An expectation value from energy bounds for a Coulomb-plus-quadratic potential in two dimensions

(a) A particle in two dimensions has H = −∇² + V with V = r²/4 − 6/r (ħ²/2m = 1). E₀ is its lowest energy with angular momentum ℓ = 2. Enclose ⟨r²⟩₀, the average in the eigenstate of energy E₀.
(b) As in (a), with ℓ = 3.

Bounds are rounded outwards (lower ones down, upper ones up). Gaps and percentages come from the rounded numbers as printed.

(a) Writing ψ = r²e^(2iθ)f(r) makes f a radial function in 6 dimensions, with ∇²f = f″ + 5f′/r and weight r⁵.

If H + λO ≥ e, then E₀ + λ⟨O⟩₀ ≥ e. With an upper bound on E₀, each sign of λ bounds ⟨O⟩₀ from one side. Here O = r². Take f = (1 + 7r/2)φ with φ = e^(−9r/4), so that f′/φ = 5/4 − 63r/8. Averaging over the normalized φ², ⟨rⁿ⁺¹⟩/⟨rⁿ⟩ = 2(n + 6)/9, so ⟨1/r⟩ = 9/10, ⟨r⟩ = 4/3, ⟨r²⟩ = 56/27, ⟨r³⟩ = 896/243 and ⟨r⁴⟩ = 1792/243. Then
  norm = ⟨49r²/4 + 7r + 1⟩ = 686/27 + 28/3 + 1 = 965/27
  kinetic = ⟨3969r²/64 − 315r/16 + 25/16⟩ = 1029/8 − 105/4 + 25/16 = 1663/16
  potential = ⟨49r⁴/16 + 7r³/4 + r²/4 − 147r/2 − 42 − 6/r⟩ = 5488/243 + 1568/243 + 14/27 − 98 − 42 − 27/5 = −5213/45
and E₀ ≤ (1663/16 − 5213/45)/(965/27) < −0.333. That decimal is used below.

For real W(r), integrating ‖f′ + Wf‖² by parts gives H = A†A + U, with A = d/dr + W and U = V + div W − W², where div W = W′ + 5W/r (it is enough to treat f that vanish near r = 0). As A†A ≥ 0, H ≥ inf U, and a number lies under U if the difference can be written with no negative term.

With λ = 1/12, V becomes r²/3 − 6/r. For W = r/3 + 6/5,
  div W = 2 + 6/r and W² = r²/9 + 4r/5 + 36/25
  U = 2r²/9 − 4r/5 + 14/25
  U + 4/25 = 2r²/9 − 4r/5 + 18/25 = (2/9)(r − 9/5)² ≥ 0
so H + (1/12)O ≥ −4/25 = −0.16. Hence ⟨O⟩₀ ≥ (−4/25 + 0.333)/(1/12) = 519/250 > 2.07.

With λ = −1/12, V becomes r²/6 − 6/r. For W = r/5 + 6/5,
  div W = 6/5 + 6/r and W² = r²/25 + 12r/25 + 36/25
  U = 19r²/150 − 12r/25 − 6/25
  U + 66/95 = 19r²/150 − 12r/25 + 216/475 = (19/150)(r − 36/19)² ≥ 0
so H − (1/12)O ≥ −66/95 > −0.70. Hence ⟨O⟩₀ ≤ (−66/95 + 0.333)/(−1/12) = 20619/4750 < 4.35.

So 2.07 ≤ ⟨r²⟩₀ ≤ 4.35, a gap of 99% of the observable's standard deviation (2.31). Numerically (uncertified) ⟨r²⟩₀ ≈ 3.324. On the same scale the lower bound misses it by 54%, and the upper by 44%.

(b) Writing ψ = r³e^(3iθ)f(r) makes f a radial function in 8 dimensions, with ∇²f = f″ + 7f′/r and weight r⁷.

The state f = e^(−a²r²/2) has ⟨rⁿ⁺²⟩/⟨rⁿ⟩ = (n + 8)/(2a²) and ⟨r⟩ = 35√π/(32a), and kinetic energy 4a². So ⟨H⟩ = 4a² + 1/a² − 15√π·a/8, which has a minimum near a = 0.839, and a = 4/5 gives E₀ ≤ 64/25 + 25/16 − 3√π/2 = 1649/400 − 3√π/2 < 1.464. That decimal is used below.

For real W(r), integrating ‖f′ + Wf‖² by parts gives H = A†A + U, with A = d/dr + W and U = V + div W − W², where div W = W′ + 7W/r (it is enough to treat f that vanish near r = 0).

With λ = 1/6, V becomes 5r²/12 − 6/r. For W = 19r/40 + 7/8,
  div W = 19/5 + 49/(8r) and W² = 361r²/1600 + 133r/160 + 49/64
  U = 917r²/4800 − 133r/160 + 971/320 + 1/(8r)
  r(U − 109/50) = 917r³/4800 − 133r²/160 + 1367r/1600 + 1/8 = (917/4800)r(r − 9/4)² + (91/3200)(r − 2)² + r/1024 + 9/800 ≥ 0
so H + (1/6)O ≥ 109/50 = 2.18. Hence ⟨O⟩₀ ≥ (109/50 − 1.464)/(1/6) = 537/125 > 4.29.

With λ = −1/16, V becomes 3r²/16 − 6/r. For W = 3r/10 + 6/7,
  div W = 12/5 + 6/r and W² = 9r²/100 + 18r/35 + 36/49
  U = 39r²/400 − 18r/35 + 408/245
  U − 48/49 = 39r²/400 − 18r/35 + 24/35 = (27/280)(r − 8/3)² + 3r²/2800 ≥ 0
so H − (1/16)O ≥ 48/49 > 0.97. Hence ⟨O⟩₀ ≤ (48/49 − 1.464)/(−1/16) = 47472/6125 < 7.76.

So 4.29 ≤ ⟨r²⟩₀ ≤ 7.76, a gap of 109% of the observable's standard deviation (3.19). Numerically (uncertified) ⟨r²⟩₀ ≈ 5.690. On the same scale the lower bound misses it by 44%, and the upper by 65%.